Searching for the best lower bound from a fixed number of operators: 6 electrons in 6 orbitals of AsF²⁺ at 2.20 Å

AsF²⁺, with its nuclei 2.20 Å apart along z. We keep 6 electrons in 6 localized RHF/def2-TZVP orbitals, and freeze the other 34. Filled in the mean field: 1 = px(F), 2 = py(F), 3 = σ(As–F). Empty: 4 = σ*(As–F), 5 = px(As), 6 = py(As).

Let a_p and b_p remove an up and a down electron from orbital p, and E_pq = a_p†a_q + b_p†b_q. Then H = Σ h_pq E_pq + ½ Σ (pq|rs) (E_pq E_rs − δ_qr E_ps) is defined by these rounded integrals, with h_pq = h_qp and (pq|rs) = (qp|rs) = (rs|pq). Any others are set to zero. That can drop small repulsion integrals, apart from their mean field, which we add to h. With that and the rounding, this H is only a model of the active space. Energies are in millihartree.
h11 = −4752, h22 = −4752, h33 = −4084, h44 = −3244, h55 = −2136, h66 = −2136, h15 = 316, h26 = 316, h34 = 1124
(11|11) = 890, (11|22) = 803, (11|33) = 604, (11|44) = 493, (11|55) = 234, (11|66) = 230, (22|22) = 890, (22|33) = 604, (22|44) = 493, (22|55) = 230, (22|66) = 234, (33|33) = 594, (33|44) = 481, (33|55) = 293, (33|66) = 293, (44|44) = 430, (44|55) = 304, (44|66) = 304, (55|55) = 384, (55|66) = 341, (66|66) = 384
(12|12) = 43, (13|13) = 33, (14|14) = 21, (15|15) = 15, (23|23) = 33, (24|24) = 21, (26|26) = 15, (34|34) = 177, (35|35) = 9, (36|36) = 9, (45|45) = 16, (46|46) = 16, (56|56) = 22
(11|15) = −90, (11|26) = −78, (11|34) = −256, (22|15) = −78, (22|26) = −90, (22|34) = −256, (33|15) = −38, (33|26) = −38, (33|34) = −145, (44|15) = −26, (44|26) = −26, (44|34) = −89, (55|15) = 18, (55|26) = 13, (55|34) = 56, (66|15) = 13, (66|26) = 18, (66|34) = 56
(12|16) = −6, (12|25) = −6, (12|56) = 2, (13|14) = −22, (13|45) = 8, (14|35) = 5, (15|26) = 13, (15|34) = 44, (16|56) = 2, (23|24) = −22, (23|46) = 8, (24|36) = 5, (25|56) = 2, (26|34) = 44, (35|45) = 11, (36|46) = 11

E₀ is the lowest energy of this finite-basis H for 6 electrons with total spin 0. ⟨H⟩ is linear in the moments γ_pq = ⟨E_pq⟩ and Γ(pq|rs) = ⟨E_pq E_rs⟩ − δ_qr γ_ps, the spin-free one- and two-electron reduced density matrices (RDMs). As H is real, we can take the state to be real, with γ_pq = γ_qp and Γ(pq|rs) = Γ(rs|pq) = Γ(qp|sr). Minimizing ⟨H⟩ over all values of the moments that meet a chosen set of necessary conditions is a semidefinite program, and gives a lower bound (the variational 2-RDM method, or bootstrap).

Our operators are the excitations E_pq, the triplet excitations M_pq = √6 b_p†a_q, the singlet pairs S_pq = b_q a_p + b_p a_q, the triplet pairs T_pq = √6 a_q a_p, the hole pairs S† and T†, and c_p = √2 a_p and c†. The square roots only clear fractions. Averaging a state over all directions of its spin leaves γ and Γ unchanged, so we always do so, for trial states too. Then γ and Γ determine the averages of our operators' products. Normal ordering gives
⟨M_pq†M_rs⟩ = 3δ_pr γ_qs − Γ(qp|rs) − 2Γ(qs|rp)
⟨S_pq†S_rs⟩ = Γ(pr|qs) + Γ(ps|qr)
⟨T_pq†T_rs⟩ = Γ(pr|qs) − Γ(ps|qr)
For holes, add 2δ_pq w_rs + 2δ_rs w_pq − δ_ps w_rq − δ_rq w_ps to each Γ(pq|rs), where w = δ − γ.

The N-representability conditions that we impose are:
- Sum rules, two for the number of electrons and one for the total spin: Σ γ_pp = 6, Σ_r Γ(pq|rr) = 5γ_pq and Σ_r Γ(pr|rq) = −γ_pq.
- Box bounds: 0 ≤ γ_pp ≤ 2, 0 ≤ Γ(pp|qq) ≤ 4, and any other γ is within ±1 and Γ within ±2.
- ⟨A†A⟩ ≥ 0 for each single operator A above.
- The square O†O has ⟨O†O⟩ ≥ 0 for every real combination O of the operators in a chosen basis, so that their moment matrix ⟨A†B⟩ is positive semidefinite. It has a block for each type of operator, and the constant 1 counts as type E. Complete blocks give the P (S, T), Q (S†, T†) and G (E, M) conditions.

This H is small enough to diagonalize, so we do that first. To make a trial state, we take the main kets of the exact lowest state, and optimize and round their amplitudes. This trial state, which we don't normalize, gives an upper bound. In its kets, pq creates the singlet pair a_p†b_q† + a_q†b_p†, and pp creates a_p†b_p†.
ψ = 200|11 22 33⟩ − 39|11 22 44⟩ + 32|11 26 33⟩ + 32|15 22 33⟩ − 18|11 26 34⟩ − 18|15 22 34⟩ + 7|11 26 44⟩ − 7|11 33 66⟩ + 7|15 22 44⟩ − 7|22 33 55⟩ − 6|15 26 33⟩ − 5|11 22 34⟩ − 4|11 33 44⟩ − 4|22 33 44⟩ + 3|11 23 46⟩ + 3|11 34 66⟩ + 3|13 22 45⟩ + 3|22 34 55⟩ + 2|15 26 34⟩
Its energy is U ≈ −17046.130, and its correlation energy, counted from its first ket, is 70. The orbitals hold 1.92, 1.92, 1.87, 0.14, 0.08 and 0.08 electrons, each rounded separately. By the gap we mean U minus the lower bound, and by a gain or loss a rise or fall of the lower bound. We also solve with complete blocks beforehand, and use that bound and E₀ to judge our progress and decide when to stop.

We start with the operators that come nearest to annihilating ψ, those whose ⟨A†A⟩ in ψ is under 0.1 times its average over all states with this number and spin:
Block E: E14, E16, E24, E25, E35, E36, E55, E66
Block M: M14, M15, M16, M24, M25, M26, M35, M36
Block S: S35, S36, S45, S46, S55, S56, S66
Block S†: S11†, S12†, S13†, S14†, S22†, S23†, S24†
Block T: T15, T26, T34, T45, T46, T56
Block T†: T12†, T13†, T15†, T23†, T26†, T34†
Block c: c5, c6
Block c†: c1†, c2†
The bound is then −23553.

We may add 14 operators, and want the smallest gap. We first choose them greedily. At each step we look for single operators or small groups that would rule out the current minimizer, and shortlist them, mainly by cheap estimates that use ψ. We try each candidate by solving again, and keep the one that raises the bound most per operator. Those that we show or work through are picked afterwards: the winner, and a sample that favours large gains and violations. Choices are made before rounding, and ties or very near ties are broken arbitrarily. Gains, losses and computed bounds follow from the rounded gaps, so a very small gain or loss shows as zero. Moments, matrix entries, weights and other diagnostics are each rounded from unrounded values, so they can disagree in the last digits, or show as zero when small. Numbers are computed in floating point unless they are called proved. Proved bounds are rounded outwards, and the windows between them come from the printed numbers. By the minimizer we mean the optimal moments, taken near their analytic centre if they aren't unique.

In tables, O combines the new operators, and perhaps some already in the basis, so that its square has a negative average at the minimizer.

Steps 1 to 6, showing only what we keep:
step | gap | add | O | ⟨O†O⟩ | in ψ | gain
1 | 6507 | E34 | E34 + E55 | −4.0 | 0.15 | 1832
2 | 4675 | E43 | E34 + E43 + E55 | −4.6 | 1.4 | 689
3 | 3986 | E15, E62 | E66 + 0.9 E15 + 0.8 E62 | −10 | 1.6 | 1758
4 | 2228 | E44 | E44 + 0.9 E34 | −2.8 | 0.34 | 391
5 | 1837 | E11 | E34 − 0.9 E11 + 0.6 E55 | −3.8 | 3.6 | 240
6 | 1597 | E26 | E26 + 0.7 E62 − 0.6 E11 | −4.6 | 1.5 | 213

The dual solution is a certificate: it writes ⟨H⟩ as the bound plus nonnegative terms, such as weighted squares. A term's slack is its value in ψ, so the slacks add up to the gap and show where the bound, or ψ, falls short. In a tight certificate, an operator's square can therefore have a large weight only if the operator nearly annihilates ψ. A certificate's split into squares isn't unique, so squares that we quote in different places can come from different splits.

Step 7. The gap is 1384. We try 30 candidates, and show 8.
Slack in each block or other part of the certificate, leaving out any that rounds to zero: box bounds 1274, single operators 23, E 75, M 1, S 9, S† 2.
Terms with most slack, taking at most one from each block: 59(2 + Γ(15|33)) has 146; 67(2 − Γ(22|26)) has 118.
The off-diagonal moments that lower the minimizer's energy most, relative to ψ, are Γ(22|34) = 2 (−0.25 in ψ; coefficient −512 in ⟨H⟩, counting every term with this moment), γ15 = −0.67 (0.22 in ψ; coefficient 632 in ⟨H⟩) and γ26 = −0.36 (0.22 in ψ; coefficient 632 in ⟨H⟩).
add | O | ⟨O†O⟩ | in ψ | gain
E22 | E34 − 0.8 E22 + 0.8 E55 | −3.4 | 2.8 | 160
E23 | E23 + 0.9 E24 | −3.9 | 0.03 | 63
E51 | E51 + E55 + 0.9 E15 | −5.1 | 2.5 | 81
M21 | M21 + M25 | −14 | 0.2 | 105
M22 | M26 + 0.9 M22 | −12 | 0.1 | 178
M31 | M31 + 0.9 M14 | −10 | 0.4 | 87
S34 | S66 + 0.9 S34 | −6.0 | 0.11 | 82
S26† | S22† − 0.9 S26† | −7.9 | 0.08 | 183
We keep S26†, which puts a singlet pair into py(F) and py(As). The new certificate has S26† in the square of S22† − 0.2 S26† + 0.15 S11†, with weight 101, and its cross terms with S26† supply −82 of the coefficient −180 of Γ(22|26) in ⟨H⟩.

Step 8. The gap is 1201. We try 30 candidates, and show 9.
(a) The minimizer has Γ(35|45) = −2 (0.00 in ψ; coefficient 22 in ⟨H⟩), Γ(33|44) = 0.41, Γ(34|43) = 0.41 and Γ(55|55) = 0.07. For O = S55 + 0.9 S34,
⟨O†O⟩ = 2Γ(55|55) + 0.81[Γ(33|44) + Γ(34|43)] + 3.6Γ(35|45) = 0.14 + 0.66 − 7.20 = −6.40, against 0.11 in ψ.
Adding S34 would constrain Γ(35|45) and Γ(36|46), whose box-bound terms have slack 44 + 44 = 88. It gains 84.
(b) The minimizer has Γ(23|42) = −1.94 (0.13 in ψ; coefficient −44 in ⟨H⟩) and Γ(12|25) = 2 (−0.23 in ψ; coefficient −12 in ⟨H⟩). For A = M15, B = M22, C = M34 and D = M43,
⟨A†A⟩ = 3γ55 − 2Γ(11|55) − Γ(15|51) = 0
⟨A†B⟩ = −2Γ(12|25) − Γ(15|22) = −6, ⟨B†B⟩ = 3γ22 − 3Γ(22|22) = 0.92
⟨A†C⟩ = −2Γ(13|45) − Γ(15|43) = 3.08, ⟨B†C⟩ = −Γ(22|34) − 2Γ(23|42) = 1.88, ⟨C†C⟩ = 3γ44 − 2Γ(33|44) − Γ(34|43) = 0
⟨A†D⟩ = −2Γ(14|35) − Γ(15|34) = 3.83, ⟨B†D⟩ = −Γ(22|34) − 2Γ(23|42) = 1.88, ⟨C†D⟩ = −3Γ(34|34) = −0.77, ⟨D†D⟩ = 3γ33 − 2Γ(33|44) − Γ(34|43) = 3.52
So O = A + 0.8B − 0.6C − 0.5D has ⟨O†O⟩ = −19, against 2.0 in ψ.
Adding M22, M34 and M43 would constrain Γ(22|34), Γ(15|22), Γ(13|45), Γ(23|46) and 3 more, whose box-bound terms have slack 35 + 32 + 31 + 31 + 69 = 198. They gain 163, and separately they gain 36, 59 and 36.
(c) The minimizer has Γ(13|14) = 2 (0.00 in ψ; coefficient −44 in ⟨H⟩) and Γ(11|11) = 0.43 (1.84 in ψ). For A = S11† and B = S34†,
⟨A†A⟩ = 4 − 4γ11 + 2Γ(11|11) = 0.00
⟨A†B⟩ = 2Γ(13|14) = 4, ⟨B†B⟩ = 2 − γ33 − γ44 + Γ(33|44) + Γ(34|43) = 0.83
So O = A − 0.9B has ⟨O†O⟩ = −6.5, against 0.11 in ψ.
Adding S34† would constrain Γ(13|14) and Γ(23|24), whose box-bound terms have slack 88 + 88 = 176. It gains 176.
Gains from other candidates: E64 → 38; M21 → 81; M22 → 36; M31 → 92; M32 → 93; S44† → 80.
We keep S34†, which puts a singlet pair into σ(As–F) and σ*(As–F). The new certificate has S34† in the square of S11† + S22† − 0.24 S34† − 0.21 S26†, with weight 46, and its cross terms with S34† supply all of the coefficient −44 of Γ(23|24) in ⟨H⟩.

Step 9. The gap is 1025. We try 31 candidates, and show 12.
Terms with most slack: 59(2 + Γ(15|33)) has 146; 33(2 + Γ(13|13)) has 66.
(a) The minimizer has Γ(15|22) = 2 (0.46 in ψ; coefficient −156 in ⟨H⟩), Γ(12|25) = 2 (−0.23 in ψ; coefficient −12 in ⟨H⟩), γ15 = −0.43 (0.22 in ψ; coefficient 632 in ⟨H⟩), γ11 = 1.18, γ55 = 0.84, Γ(11|22) = 1.78, Γ(12|21) = −0.89, Γ(22|55) = 1.51 and Γ(25|52) = −0.75. For O = M21 + M25,
⟨O†O⟩ = [3γ11 − 2Γ(11|22) − Γ(12|21)] + [3γ55 − 2Γ(22|55) − Γ(25|52)] + 2[3γ15 − Γ(12|25) − 2Γ(15|22)] = 0.87 + 0.25 − 14.58 = −13.46, against 0.2 in ψ.
Adding M21 would constrain Γ(15|22) and Γ(12|25), whose box-bound terms have slack 32 + 27 = 59. It gains 81.
(b) The minimizer has Γ(23|23) = −2 (0.01 in ψ; coefficient 33 in ⟨H⟩), γ22 = 1.70, γ33 = 1.56, Γ(22|22) = 1.42 and Γ(33|33) = 1.12. For O = S22† + S33†,
⟨O†O⟩ = [4 − 4γ22 + 2Γ(22|22)] + [4 − 4γ33 + 2Γ(33|33)] + 4Γ(23|23) = 0.04 + 0.00 − 8.00 = −7.96, against 0.17 in ψ.
Adding S33† would constrain Γ(13|13) and Γ(23|23), whose box-bound terms have slack 66 + 66 = 132. It gains 132.
(c) The minimizer has Γ(22|34) = 2 (−0.25 in ψ; coefficient −512 in ⟨H⟩) and Γ(23|42) = −1.96 (0.13 in ψ; coefficient −44 in ⟨H⟩). For A = T23† and B = T24†,
⟨A†A⟩ = 6 − 3γ22 − 3γ33 + Γ(22|33) − Γ(23|32) = 0.77
⟨A†B⟩ = −3γ34 + Γ(22|34) − Γ(23|42) = 4.38, ⟨B†B⟩ = 6 − 3γ22 − 3γ44 + Γ(22|44) − Γ(24|42) = 0.38
So O = A − B has ⟨O†O⟩ = −7.6, against 0.06 in ψ.
Adding T24† would constrain Γ(22|34), whose box-bound term has slack 35. It gains 57.
Gains from other candidates: E22 → 125; E33 → 123; M22 → 35; M41 → 31; M64 → 37; S34 → 83; S25† → 57; S33†, S44† and S55† → 331; S55† → 69.
We keep S33†, which puts a singlet pair into σ(As–F).

Step 10. The gap is 893. We try 30 candidates, and show 9.
The minimizer has Γ(12|25) = 2 (−0.23 in ψ; coefficient −12 in ⟨H⟩) and Γ(15|22) = 2 (0.46 in ψ; coefficient −156 in ⟨H⟩). For A = S12† and B = S25†,
⟨A†A⟩ = 2 − γ11 − γ22 + Γ(11|22) + Γ(12|21) = 0
⟨A†B⟩ = −γ15 + Γ(12|25) + Γ(15|22) = 4.42, ⟨B†B⟩ = 2 − γ22 − γ55 + Γ(22|55) + Γ(25|52) = 0.22
So O = A − B has ⟨O†O⟩ = −8.6, against 0.06 in ψ.
Adding S25† would constrain Γ(15|22) and Γ(12|25), whose box-bound terms have slack 32 + 27 = 59. It gains 57.
Other candidates:
add | O | ⟨O†O⟩ | in ψ | gain
E22 | E34 + 0.8 E11 − 0.8 E22 | −3.0 | 0.30 | 128
E22, E33, E51 | E15 + E33 + E51 − 0.9 E22 | −16 | 2.5 | 380
E23 | E23 + 0.9 E24 | −3.6 | 0.03 | 62
E33 | E26 − 0.9 E11 + 0.9 E33 | −5.1 | 0.34 | 133
M21 | M21 + M25 | −13 | 0.2 | 81
M34 | M26 − M34 | −8.7 | 0.19 | 59
S34 | S55 + 0.9 S34 | −6.4 | 0.11 | 83
S44† | S22† + 0.8 S44† | −4.9 | 2.2 | 80
We keep E33, which counts the electrons in σ(As–F). The sum E33 + E44 counts the electrons in σ(As–F) and σ*(As–F) together, and that number fluctuates much less than its parts: its variance is 0.0026 in ψ, against 0.19 for E33 alone. The new certificate has E33 in the square of E11 − 0.73 E15 − 0.7 E33 − 0.5 E44 + …, with weight 49.

Steps 11 to 13, showing only what we keep:
step | gap | add | O | ⟨O†O⟩ | in ψ | gain
11 | 760 | 1 | E55 + 0.9 E15 + 0.8 E33 − 1.2 | −1.3 | 0.59 | 149
12 | 611 | E51 | E51 + E55 + 0.8 E15 | −4.7 | 2.5 | 98
13 | 513 | S44† | S11† + 0.7 S44† | −3.9 | 1.7 | 96

With 14 operators added, the bound is −17463 and the gap is 417.

Later choices can make earlier ones redundant, so we next try swaps. We take out each of the added operators in turn, try up to 20 likely others in its place, and list the best of them. For up to seven rounds we make the best swap, unless it gains very little. After the first round, a table may show only the best swap and a random sample of the others.

Swap 1. The gap is 417.
Off the diagonal, the energy is lowered most by γ34 = −0.29 (−0.16 in ψ; coefficient 2248 in ⟨H⟩), Γ(35|45) = −2 (0.00 in ψ; coefficient 22 in ⟨H⟩) and Γ(36|46) = −2 (0.00 in ψ; coefficient 22 in ⟨H⟩).
take out | gap without it | put in | gap then
1 | 541 | E22 | 417
E11 | 458 | S34 | 371
E15 | 754 | M11 | 568
E26 | 611 | S66† | 496
E33 | 626 | E22 | 417
E34 | 937 | S34 | 850
E43 | 520 | S34 | 434
E44 | 796 | E22 | 417
E51 | 520 | S55† | 401
E62 | 480 | S66† | 384
S26† | 441 | S34 | 354
S33† | 563 | S34 | 476
S34† | 599 | S34 | 512
S44† | 513 | S34 | 425
Without S26†, the minimizer has Γ(35|45) = −2 (0.00 in ψ; coefficient 22 in ⟨H⟩), Γ(33|44) = 0.12, Γ(34|43) = 0.12 and Γ(55|55) = 0. For O = S34 + S55,
⟨O†O⟩ = [Γ(33|44) + Γ(34|43)] + 2Γ(55|55) + 4Γ(35|45) = 0.24 + 0.00 − 8.00 = −7.76, against 0.14 in ψ.
We swap S26† for S34.

Swap 2. The gap is 354.
Slack by part: box bounds 339, single operators 1, E 10, S 1, S† 3.
Terms with most slack: 16(2 + Γ(45|45)) has 32; 16(2 + Γ(46|46)) has 32.
take out | gap without it | put in | gap then
1 | 628 | E22 | 354
E11 | 436 | E22 | 354
E15 | 690 | M11 | 506
E26 | 690 | M22 | 506
E33 | 776 | E22 | 354
E34 | 873 | M34 | 789
E43 | 457 | M34 | 392
E44 | 975 | E22 | 354
E51 | 457 | S55† | 382
E62 | 457 | S66† | 382
S34 | 441 | S44 | 377
S33† | 500 | S44 | 436
S34† | 537 | E31 | 452
S44† | 451 | S44 | 387
These swaps would gain very little, if anything, so we stop.

A greedy search favours the blocks that it has already opened. So for each block that lacks more than 6 operators at the start, we also try filling it first, and using the others only once it stops gaining. In both stages we undo any last steps that gain little per operator. These are the operators picked, with the gap after each:
Block E first: E34 → 4675; E43 → 3986; E15 and E62 → 2228; E44 → 1837; E11 → 1597; E26 → 1384; E22 → 1224; the constant → 943; E51 → 845; E31 → 760; E32 → 675; E13 and E54 → 537.
Block M first: M55 → 6170; M66 → 5819; M33 and M34 → 5187; M43 → 4870; M44 → 4624; M13 → 4470; M23 → 4160; M45 → 3906; M46 → 3618; M54 → 3327; M41 → 3032; M64 → 2747; M42 → 2445.
Block S first: S15 → 6174; S26 → 5841; S11, S22, S33 and S44 → 5022; S34 → 4539; S14 → 4475; S13 → 4396; S16 → 4189; S24 → 4126; S25 → 4023; S23 → 3786; E34 → 2177.
Block S† first: S15† → 6221; S26† → 5936; S33† and S34† → 5404; S44† → 5023; S55† → 4845; S66† → 4638; S16† and S25† → 4317; S35† → 4174; S45† → 4014; S36† → 3867; S46† → 3705; E34 → 2006.
Block T first: T35 → 5603; T36 → 4716; T16 and T25 → 4681; T14 → 4632; T13 → 4496; T24 → 4446; T23 → 4307; M11 → 3950; M34, M55 and M66 → 3047; M43 → 2614; M44 → 2363.
Block T† first: T14† → 6265; T24† → 4716; T16† and T25† → 4302; E34 → 3948; E15 and E62 → 2946; E43 → 2087; M11 → 1755; M22 → 1412; E44 → 1191; S34† → 1016; S33† → 874; E26 → 736.
We also try a beam search, with a tighter shortlist. It extends each basis by only its most promising candidates, and keeps the best four such bases of each size, counting those with equal gaps as one. It picks these, with the gap after each: E15 → 5877; E26, E34 and E43 → 2320; E44 → 1876; the constant → 1585; E33 → 1112; S34† → 937; S33† → 805; S44† → 717; E51 → 599; S66† → 501; S55† → 426; S15† → 350.

We can also work downwards, by completing blocks and then repeatedly dropping the new operators that the certificate needs least, until few enough are left:
blocks completed | new operators | gap with them all | left after pruning | gap
E | 29 | 51.8 | 1, E11, E15, E22, E23, E26, E31, E32, E33, E34, E43, E44, E51, E62 | 613
all | 111 | 2.842 | 1, E11, E15, E22, E26, E33, E34, E43, E44, E51, E62, M21, S33†, S34† | 488
We also try completing block M, but even that doesn't beat the greedy choice, so we don't prune it.

The best choice that we kept is the constant, E15, E26, E33, E34, E43, E44, E51, S15†, S33†, S34†, S44†, S55† and S66†, with a gap of 350 against the greedy 417. It has 11 operators in common with the greedy choice.

Completing every block, which gives all of P, Q and G, would leave a gap of 2.842. Adding the T1 and T2 conditions as well, ⟨O†O + OO†⟩ ≥ 0 for every cubic O, would leave 0.860.

The sum-of-squares certificate for the conditions that we chose, rounded to rational numbers and verified in exact arithmetic, proves E₀ ≥ −17396. These are some of its main squares:
weight | operator | slack
257 | E66 + 0.99 E55 + 0.7 E34 − 1.1 + … | 14
110 | E34 − 0.28 E26 − 0.22 E44 + 0.45 + … | 14
96 | S23† − 0.34 S24† | 1
96 | S13† − 0.34 S14† | 1
70 | S33† − 0.41 S34† + 0.18 S44† + 0.12 S11† + … | 1
50 | S22† + 0.2 S11† − 0.15 S34† + 0.08 S44† + … | 1
Since S23† puts an electron into the nearly full py(F), it nearly annihilates ψ, and its square averages to only 0.026 there.
Since S13† puts an electron into the nearly full px(F), it nearly annihilates ψ, and its square averages to only 0.026 there.
To see why S33† and S44† go together, note that S33†|11 22 44⟩ = S44†|11 22 33⟩. These kets have amplitudes −39 and 200 in ψ, so they cancel in S33† + 0.2 S44†. Its square averages to 0.059 in ψ, against 0.14 for S33† alone.

With the trial state, we have proved −17396 ≤ E₀ ≤ −17046, a window of 350, or 5.0 times ψ's correlation energy. Our earlier diagonalization gave E₀ ≈ −17046.4, so the lower bound is off by 349.6 and the upper by 0.4.